Choosing N-representability conditions beyond P, Q and G: 5 electrons in 6 orbitals of the radical cation of propargyl alcohol with its C2–C3 bond stretched to 2.95 Å

C₃H₄O⁺, the radical cation of propargyl alcohol (SMILES C#CCO, with its heavy atoms numbered from the left), with its C2–C3 bond stretched from 1.43 to 2.95 Å. Its heavy atoms lie in the xy plane. Bond lengths in Å: C1–C2 1.21; C3–H6 1.12. We keep 5 electrons in 6 localized ROHF/6-31G orbitals of the doublet, and freeze the other 24. Filled in the mean field: 1 = sp(C2), 2 = σ(C3–H6). Half filled: 3 = πz(C1–C2). Empty: 4 = πz*(C1–C2), 5 = p(C3), 6 = σ*(C3–H6).

H = Σ h_pq E_pq + ½ Σ (pq|rs)(E_pq E_rs − δ_qr E_ps), where E_pq = a_p†a_q + b_p†b_q, and a and b annihilate up and down electrons. Our bounds are for this finite model, defined by these rounded integrals, with h_pq = h_qp, (pq|rs) = (qp|rs) = (rs|pq) and all others zero. Repulsion integrals under 4 were replaced by their mean field. All energies are in millihartree.
h11 = −2033, h22 = −2257, h33 = −1651, h44 = −1415, h55 = −1765, h66 = −1368, h12 = −9, h14 = −8, h15 = 31, h16 = −5, h24 = 4, h25 = −32, h26 = −78, h34 = 261, h36 = 1, h46 = −5, h56 = −105
(11|11) = 593, (11|22) = 209, (11|33) = 371, (11|44) = 443, (11|55) = 277, (11|66) = 198, (22|22) = 703, (22|33) = 137, (22|44) = 148, (22|55) = 477, (22|66) = 635, (33|33) = 488, (33|44) = 484, (33|55) = 171, (33|66) = 132, (44|44) = 518, (44|55) = 191, (44|66) = 143, (55|55) = 573, (55|66) = 441, (66|66) = 634
(13|13) = 25, (14|14) = 55, (15|15) = 45, (25|25) = 41, (26|26) = 160, (34|34) = 141, (45|45) = 4, (56|56) = 25
(11|12) = 6, (11|15) = −91, (11|16) = −10, (11|25) = 18, (11|26) = 23, (11|34) = −125, (11|56) = 9, (22|12) = −9, (22|14) = 4, (22|15) = 63, (22|16) = 15, (22|24) = −4, (22|25) = −13, (22|26) = 23, (22|34) = −23, (22|56) = 5, (33|15) = −59, (33|16) = −6, (33|25) = 8, (33|26) = 9, (33|34) = 24, (33|56) = 4, (44|15) = −75, (44|16) = −8, (44|25) = 10, (44|26) = 11, (44|34) = −24, (44|56) = 5, (55|12) = 5, (55|15) = 68, (55|25) = 16, (55|26) = 116, (55|34) = −37, (66|12) = −10, (66|15) = 57, (66|16) = 15, (66|25) = −13, (66|26) = −29, (66|34) = −21
(12|25) = 10, (12|26) = 8, (12|56) = 5, (13|14) = −35, (13|35) = −6, (13|45) = 9, (14|35) = 9, (14|45) = −15, (15|16) = 4, (15|26) = 20, (15|34) = 27, (16|25) = 4, (16|26) = −6, (16|56) = 5, (25|26) = 14, (25|56) = 27, (26|56) = −4

How cheaply can we bound the energy E of the lowest doublet to within 2? The variational 2-RDM (two-electron reduced density matrix) lower bound, or bootstrap, is a semidefinite program. Its unknowns are the one- and two-body moments (expectation values), and it minimizes ⟨H⟩ under conditions that the true state meets. The moments that it finds, the minimizer, need not be those of any state. They can be taken real, and averaged over spin rotations. For an open shell, averaging over rotations makes the program smaller but the bound weaker. We start with the sum rules ⟨N⟩ = 5, ⟨E_pq N⟩ = 5⟨E_pq⟩ and ⟨S²⟩ = ¾, and with ⟨O†O⟩ ≥ 0 for every O that removes two electrons (the P condition), adds two (Q) or moves one (G). At each step we try further conditions, going on to larger ones, up to a limit, if none gains much. We shortlist them by their results, and from that list keep the cheapest that meets the target, or else the cheapest that gains at least three quarters as much as the best.

For orbital 1, say, α1 = a1†a1, β1 = b1†b1, α1′ = 1 − α1, n1 = E11, m1 = 2 − n1, q1 = n1 − 1, S1 is its spin, and z1, s1 and d1 project on zero, single and double occupation. A configuration lists the number of electrons in each orbital. The upper bound comes from a truncated configuration-interaction (CI) trial state, here CISD (up to two electrons moved from 221000), at −7137.19. Its main configurations, with their weights rounded down, are 221000 96.8%, 201002 0.89%, 121010 0.52%, 120110 0.40%, 021200 0.40%, 022100 0.38%. We build several such states with the help of full CI, which is affordable here, and pick one with a small error. Full CI also guides the search, by showing how much is left to gain. Numbers are computed in floating point unless they are called proved. Proved bounds are rounded outwards. Unproved energies and gains can be off by 1 in their last digit, as we round them so that they add up. Working uses the printed numbers, an expectation value given without working uses the unrounded moments, and a 0 may be a small number rounded.

Step 1. P, Q and G give −7146.78, which leaves a gap of 9.59. We show a few of the moments, rounded, in units of 10⁻⁴. We mostly pick ones that differ a lot from the trial state's, or that a test below depends on.
moment | meaning | trial state | minimizer
d4 | πz*(C1–C2) doubly occupied | 40 | 140
m1 | holes in sp(C2) | 310 | 1400
q3 | excess electrons in πz(C1–C2) | −2 | 457
m2n5 | holes in σ(C3–H6) times electrons in p(C3) | 80 | 472
m2n6 | holes in σ(C3–H6) times electrons in σ*(C3–H6) | 386 | 465
S3·S4 | spin correlation of πz(C1–C2) and πz*(C1–C2) | 0 | −81
E43 | an electron from πz(C1–C2) to πz*(C1–C2) | −83 | −464
Against the trial state, the minimizer changes the terms of H that move no electrons by +30.1. Among the others, it saves most on moving an electron from πz(C1–C2) to πz*(C1–C2) (−9.3), then an electron from sp(C2) to p(C3) (−7.8), then a pair from πz(C1–C2) to πz*(C1–C2) (−5.5).

Erdahl's T1 condition is ⟨O†O + OO†⟩ ≥ 0 for any sum O of products of three annihilators. The three-body terms cancel. T2 is like T1, but for products of a creator followed by two annihilators. The negative eigenvalues of the whole T1 matrix, over spin orbitals, add up to −1775 in those units, with most weight on products of the orbitals 256 (25%), 334 (14%), 115 (12%) and 114 (7%). Those of T2 add up to −6176, led by 4†14 (8%), 4†34 (6%), 1†26 (6%) and 4†45 (5%).

To find the numbered tests, we scan thousands of simple inequalities at the minimizer, and pick a few that it breaks, favouring short ones with a large estimated gain.

(1) X = n5 + n6 − m2, the electrons in σ(C3–H6), p(C3) and σ*(C3–H6) less 2, takes integer values, so X² ≥ X.
⟨X⟩ = ⟨n5 + n6 − m2⟩ = 709 + 254 − 337 = 626
⟨X²⟩ = ⟨m2 + n5 + n6 + 2 z2 + 2 d5 + 2 d6 − 2 m2n5 − 2 m2n6 + 2 n5n6⟩ = 337 + 709 + 254 + 2(161) + 2(150) + 2(105) − 2(472) − 2(465) + 2(97) = 452
⟨½X(X − 1)⟩ = ½(452) − ½(626) = −87, which is impossible. The trial state gives 23.6.

(2) The spin of πz(C1–C2) can couple to πz*(C1–C2) only while that holds one electron, and S3·S4 is −¾ in a singlet and ¼ in a triplet. So S3·S4 ≥ −¾ s4.
⟨¾ s4 + S3·S4⟩ = ¾(37) + (−81) ≈ −53, which is impossible. The trial state gives 60. Mixing in 53/113 ≈ 47% of the trial state would repair it, so alone it can close at most that much of the gap.

(3) X = β5 + β6 − α2′ takes integer values, so X(X − 1) ≥ 0.
⟨½X(X − 1)⟩ = ⟨α2′ − α2′β5 − α2′β6 + β5β6⟩ = 169 − 124 − 113 + 8 = −60, which is impossible. The trial state gives 3.6.

T2′ extends T2 by letting each of its two squares add its own single annihilators, on any of the same orbitals, to O. Braces limit O to some orbitals. Three sets in braces give the orbitals for each of O's three factors. We can ask that a few orbitals have a positive reduced density matrix, with only the electron numbers and spins that the other orbitals can complete. Its higher moments are new unknowns, shared with any other condition on those orbitals.
A condition's cost is its number of Lagrange multipliers: one for an equation or inequality, and r(r + 1)/2 for each spin block with r rows, which makes 2034 for P, Q and G. Its least eigenvalue is that of its matrix at the current minimizer, in the moments' units, with a row for each distinct product of operators. Its gain is the rise in the bound when we add it and solve again. A density matrix has a row for each allowed state. Higher moments are chosen to make the least eigenvalue as large as possible, even where kept conditions share them.
To search for good orbitals for a type of condition, we estimate the gains of many choices, solve with up to three of the most promising, and list the best. Other candidates may just take the orbitals of a numbered test. In all we solve with 17 conditions, and list 10.
condition | cost | least eigenvalue | gain
(3) alone | 1 | – | 1.07
(2) alone | 1 | – | 0.14
density matrix of {3,4} | 15 | −23 | 0.60
(3) for every choice of orbitals | 60 | – | 1.40
T2′ on {3,4} | 81 | −38 | 0.17
density matrix of {2,5,6} | 104 | −4.7 | 2.79
density matrix of {1,3,4} | 104 | −7.7 | 2.86
T1 on {2,6}{1,2,5}{1,5,6} | 181 | −75 | 3.76
T1 on {1,2,5,6} | 220 | −76 | 3.79
density matrices of {1,3,4}, {2,5,6} and {3,4,5} | 312 | −7.8 | 4.78
We keep T1 on {2,6}{1,2,5}{1,5,6}, and the gap falls to 5.83.

Step 2.
moment | meaning | trial state | minimizer
d4 | πz*(C1–C2) doubly occupied | 40 | 135
m1 | holes in sp(C2) | 310 | 928
q3 | excess electrons in πz(C1–C2) | −2 | 351
S3·S4 | spin correlation of πz(C1–C2) and πz*(C1–C2) | 0 | −64
E43 | an electron from πz(C1–C2) to πz*(C1–C2) | −83 | −314

The negative eigenvalues of T1 add up to −1409, led by 334 (17%), 234 (8%), 115 (8%) and 134 (8%). Those of T2 add up to −5863, led by 4†14 (8%), 5†14 (7%), 4†15 (6%) and 4†34 (5%).

(4) W = 3 S3·S4 + S4·S5 vanishes unless πz*(C1–C2) has an unpaired electron. If only orbital 3 has one too, W ≥ −9/4, and if only 5 has, W ≥ −¾. If both have, W is 1 in the quartet and −1 ± ½√7 in the doublets. So, rounding down, W ≥ −(19/8) s4.
⟨(19/8) s4 + 3 S3·S4 + S4·S5⟩ = (19/8)(15) + 3(−64) + (−4) ≈ −160, which is impossible. The trial state gives 172.

(5) X = α3 + β3 + α4 − 1 takes integer values, so X(X − 1) ≥ 0.
⟨½X(X − 1)⟩ = ⟨1 − α3 − β3 − α4 + α3β3 + α3α4 + β3α4⟩ = 10000 − 5176 − 5176 − 142 + 356 + 2 + 45 = −91, which is impossible. The trial state gives 40. So alone it can close at most 91/131 ≈ 69% of the gap.

Doublet or quartet limits O to that spin.
We solve with 14 conditions, and list 8.
condition | cost | least eigenvalue | gain
(5) alone | 1 | – | 0.68
density matrix of {3,4} | 15 | −23 | 0.80
T1 on {1,3,4} | 37 | −117 | 0.99
T2′ on {3,4} | 81 | −36 | 0.17
density matrix of {1,3,4} | 104 | −7.8 | 1.65
density matrix of {3,4,5} | 104 | −7.4 | 1.10
quartet T2 on {1,3,4,5} | 300 | −86 | 1.15
density matrices of {1,3,4}, {2,5,6} and {3,4,5} | 312 | −8.1 | 1.83
The last addition has raised the gain of the density matrix of {3,4} from 0.60 to 0.80. We keep the density matrix of {1,3,4}, and the gap falls to 4.18.

Step 3.
moment | meaning | trial state | minimizer
n5 | electrons in p(C3) | 185 | 372
m1m2 | holes in sp(C2) times holes in σ(C3–H6) | 10 | 316
n4n5 | electrons in πz*(C1–C2) times electrons in p(C3) | 41 | 194
E51 | an electron from sp(C2) to p(C3) | 726 | 1061
E51² | a pair from sp(C2) to p(C3) | −940 | −1426

The negative eigenvalues of T1 add up to −942, led by 236 (11%), 135 (10%), 134 (8%) and 115 (7%). Those of T2 add up to −4225, led by 5†14 (5%), 5†15 (4%), 1†15 (4%) and 4†15 (4%).

(6) This tests the amplitude for moving a pair from sp(C2) to p(C3) with the T2 operators u = b5†a1a4, v = b1†a1a4, w = b1†a4a5 and x = b3†a3a4, writing (u,v) for ⟨u†v + vu†⟩.
(u,u) = ⟨α1α4β5′ + α1′α4′β5⟩ = ⟨α4 − α1′α4 + α1′β5 − α4β5⟩ = 103 − 91 + 93 − 54 = 51
(v,v) = ⟨α1β1′α4 + α1′β1α4′⟩ = ⟨α1′ − α1′β1′ − α1′α4 + β1′α4⟩ = 246 − 146 − 91 + 97 = 106
(w,w) = ⟨β1′α4α5 + β1α4′α5′⟩ = ⟨1 − β1′ − α4 − α5 + β1′α4 + β1′α5 + α4α5⟩ = 10000 − 246 − 103 − 186 + 97 + 93 + 43 = 9698
(x,x) = ⟨α3β3′α4 + α3′β3α4′⟩ = ⟨β3 − α3β3 + α3α4 − β3α4⟩ = 5022 − 88 + 42 − 51 = 4925
(u,v) = ⟨b5†b1α1′ − b5†b1α4⟩ = −62 − 3 = −65
(u,w) = ⟨a5†b5†b1a1⟩ = −713
(u,x) = ⟨−a3†b5†b3a1⟩ = −351
(v,w) = ⟨a5†a1 − a5†a1β1′ − a5†a1α4⟩ = 531 − (−62) − 0 = 593
(v,x) = ⟨−a1†b3†b1a3⟩ = 23
(w,x) = ⟨a5†b3†b1a3⟩ = 351
For O = 17u + 4v + w + x, (O,O) = 289(51) + 16(106) + 9698 + 4925 + 136(−65) + 34(−713) + 34(−351) + 8(593) + 8(23) + 2(351) = −8328, which is impossible. The trial state gives 2941.

We solve with 12 conditions, and list 6.
condition | cost | least eigenvalue | gain
(6) with any coefficients | 10 | −27 | 0.21
T1 on {2,3,6} | 37 | −39 | 0.01
T2′ on {2,3} | 81 | −38 | 0.00
density matrix of {1,2,6} | 104 | −3.2 | 0.25
T2 on {1,3,5}†{4}{1,3,5} | 216 | −27 | 0.23
T1 on {1,3,4,5} | 220 | −34 | 1.01
We keep T1 on {1,3,4,5}, and the gap falls to 3.17.

Step 4.
moment | meaning | trial state | minimizer
m1 | holes in sp(C2) | 310 | 499
z2 | σ(C3–H6) empty | 111 | 127
m1m2 | holes in sp(C2) times holes in σ(C3–H6) | 10 | 259
S2·S3 | spin correlation of σ(C3–H6) and πz(C1–C2) | −1 | 54
E51 | an electron from sp(C2) to p(C3) | 726 | 994
Against the trial state, the minimizer changes the terms of H that move no electrons by +10.1. Among the others, it saves most on moving an electron from sp(C2) to p(C3) (−3.2), then an electron from πz(C1–C2) to πz*(C1–C2) (−1.8), then a pair from sp(C2) to p(C3) (−1.7).

The negative eigenvalues of T1 add up to −704, led by 236 (19%), 125 (10%), 134 (7%) and 135 (7%). Those of T2 add up to −3178, led by 5†15 (4%), 2†23 (4%), 1†26 (4%) and 1†13 (3%).

(7) The spin of πz(C1–C2) can couple to σ(C3–H6) only while that holds one electron. So S2·S3 ≤ ¼ s2.
⟨¼ s2 − S2·S3⟩ = ¼(76) − 54 = −35, which is impossible. The trial state gives 3.7.

We solve with 33 conditions, and list 12. From a long list like this one we also drop some at random, but never the best of all.
condition | cost | least eigenvalue | gain
(7) for every choice of orbitals | 30 | – | 0.04
T1 on {2,3,6} | 37 | −41 | 0.04
T2′ on {2,3} | 81 | −35 | 0.01
density matrix of {2,3,6} | 104 | −4.6 | 0.05
density matrix of {1,2,6} | 104 | −2.1 | 0.12
density matrices of {2,3,4}, {2,3,5} and {2,3,6} | 312 | −6.0 | 0.06
density matrices of {1,2,3}, {2,3,4}, {2,3,5} and {2,3,6} | 416 | −6.0 | 0.06
density matrix of {1,2,5,6} | 846 | −0.95 | 1.52
T2 on {2,3,4,5}†{3,5}{1,3,4} | 1200 | −18 | 0.13
T2 on {1,3,4,5}†{1,4,5}{1,3,4,5} | 2130 | −23 | 0.30
all of T1 | 2695 | −70 | 0.67
T2′ on {1,3,4,5} | 2928 | −30 | 1.20
We keep the density matrix of {1,2,5,6}, and the gap falls to 1.65.

These four additions cost 1351, and meet the target. Leaving out each addition in turn would lose 0.00, 0.77, 0.21 and 1.52. So T1 on {1,3,4,5}, the costliest that the target can spare, could now be dropped, which would save 220 and leave a gap of 1.86. For comparison, P, Q and G would leave 3.10 with all of T1 at a cost of 2695, or 1.19 with all of T2′ at a cost of 30201.

For the member of the multiplet with Sz = S, which S₊ annihilates, instead of the average over rotations, P, Q and G alone would cost 5772 and leave an energy gap of 6.08.

For the conditions that we kept, the Lagrange multipliers write H as a constant plus terms with nonnegative expectation values (a sum-of-squares certificate, too long to print). Rounding them and the trial state, checking in exact arithmetic and rounding the result outwards proves −7138.85 ≤ E ≤ −7137.18.
Evaluating the certificate in the trial state shows where the remaining gap is, rounded so as to add up: 0.14 in P, 0.61 in G, 0.11 in the density matrix of {1,3,4}, 0.16 in T1 on {1,3,4,5} and 0.63 in the density matrix of {1,2,5,6}. The other conditions have under 0.01 each. Full CI gives −7138.15, so 0.96 of the gap is the trial state's own error.